Free energy of the spin-½ Kitaev–Heisenberg model on the hyperoctagon lattice at T = 8

The infinite hyperoctagon lattice has sites A, B, C and D in each cell (x,y,z). With a bare letter meaning cell 0, the bonds of type 1 are the translates of A–B and C–D(0,1,0); those of type 2 are the translates of A–C(1,0,0) and B–D; those of type 3 are the translates of A–D(0,0,−1) and B–C. Each site has Pauli matrices X, Y, Z, and H is the sum of 5 XᵢXⱼ + YᵢYⱼ + ZᵢZⱼ over bonds of type 1, XᵢXⱼ + 5 YᵢYⱼ + ZᵢZⱼ over bonds of type 2 and XᵢXⱼ + YᵢYⱼ + 5 ZᵢZⱼ over bonds of type 3. Bound f = −T ln tr e^(−H/T) per site.

Bounds are rounded outwards (lower ones down, upper ones up). Gaps and their scale Δ come from the printed numbers, and Δ is rounded up.

Cover the lattice with copies of a tile of N sites. The product of their Gibbs states gives Nf ≤ −T ln tr e^(−H_tile/T) + ⟨cut bonds⟩ (Gibbs–Bogoliubov). For a lower bound, put bonds related by H's symmetries in one class, and divide each coupling in the tile by the share of its class that the tiles keep. H is then the mean of that tiling's symmetric images, and as f is concave in H, Nf is at least the scaled tile's free energy.

The tile 1 = A, 2 = B, 3 = C, 4 = D has these levels.
even number of ↓: −2 − √97, −9 (×2), 2 − √57, −2 + √97, 9 (×2), 2 + √57
odd number of ↓: −2 − √97 (×2), 2 − √57 (×2), −2 + √97 (×2), 2 + √57 (×2)
The trace is 3e^(1.48111) + 2e^(9/8) + 3e^(0.6937) + 3e^(−0.9811) + 2e^(−9/8) + 3e^(−1.1937) ≈ 28.041, and the cut bonds average zero, so f ≤ −6.6673. Scaling 1–2, 2–3, 2–4 by 2 makes the trace 3e^(2.96221) + 2e^(9/4) + 3e^(1.3875) + 3e^(−1.962) + 2e^(−9/4) + 3e^(−2.39) ≈ 89.92, so f ≥ −8.9979.

These are the bounds from the most compact tiles found, with times that leave out that search.
N | bonds kept | f ≥ | f ≤ | time
4 | 3 of 6 | −8.9979 | −6.6673 | 0.02 s
8 | 7 of 12 | −8.7024 | −6.8415 | 0.05 s

Now order the sites by z, then y, then x, then letter. Give each a shield, a few earlier sites, and let h be its bonds to earlier sites. By strong subadditivity, f is at least the mean over sites of ⟨h⟩ − T[S(site and shield) − S(shield)]. Each term alone is at least −T ln λmax(R), where R is e^(−h/T) traced over the site.
A has the earlier neighbour D(0,0,−1), and R = 2.462. Its shield then grows by C(0,−1,0), A(−1,0,0), C(1,−1,0).
B has the earlier neighbour A, and R = 2.462. Its shield then grows by C(0,−1,0), A(−1,0,0), D(0,1,−1).
C has the earlier neighbours B, A(−1,0,0), and R has eigenvalues 2.480, 3.013 (×2), 3.346. Its shield then grows by D(0,1,−1), D(−1,1,−1).
D has the earlier neighbours B, C(0,−1,0), and R has eigenvalues 2.480, 3.013 (×2), 3.346. Its shield then grows by D(−1,0,0), D(−1,−1,0).
So −2 ln(2.462 × 2.462 × 3.346 × 3.346) gives f ≥ −8.44. The Markov entropy decomposition instead minimizes that mean over density matrices that agree wherever their images under H's symmetries overlap, with shields grown to k sites. Its gap to the best tiling's f ≤ −6.8415 is given relative to Δ = 2.40, the most that the best lower bound lets f lie below −T ln 2.
k | unknown averages | f ≥ | gap/Δ | time
1 | 4 | −8.0131 | 49% | 0.2 s
2 | 10 | −7.9562 | 46% | 0.2 s
3 | 101 | −7.9393 | 46% | 0.5 s
4 | 440 | −7.9390 | 46% | 2 s

These are some uncertified averages in the density matrices that attain those bounds, with a dash where none of them holds the sites.
average | k = 1 | k = 2 | k = 4
⟨XX⟩ on A, B | −0.517 | −0.522 | −0.520
⟨YY⟩ on A, B | −0.232 | −0.191 | −0.179
⟨XX⟩ on A, C(0,−1,0) | – | −0.057 | −0.030
⟨XX⟩ on D(0,0,−1), C(0,−1,0) | – | 0.068 | 0.005
⟨XX⟩ on B, C(0,−1,0) | 0.204 | 0.103 | 0.066
⟨XX⟩ on B, A(−1,0,0) | 0.143 | 0.040 | 0.018

With translations as the only lattice symmetry, k = 3 gives −7.9526. For comparison, the high-temperature series −T ln 2 − (81/4)T⁻¹ − (15/2)T⁻² + (3339/8)T⁻³ is no bound. It is set beside the bounds on f here.
T | k = 3 ≥ | tiles ≤ | series
32 | −22.817 | −22.549 | −22.808
16 | −12.352 | −11.808 | −12.283
8 | −7.940 | −6.841 | −7.378
4 | −6.705 | −4.767 | −1.782
2 | −6.560 | −3.986 | 38.786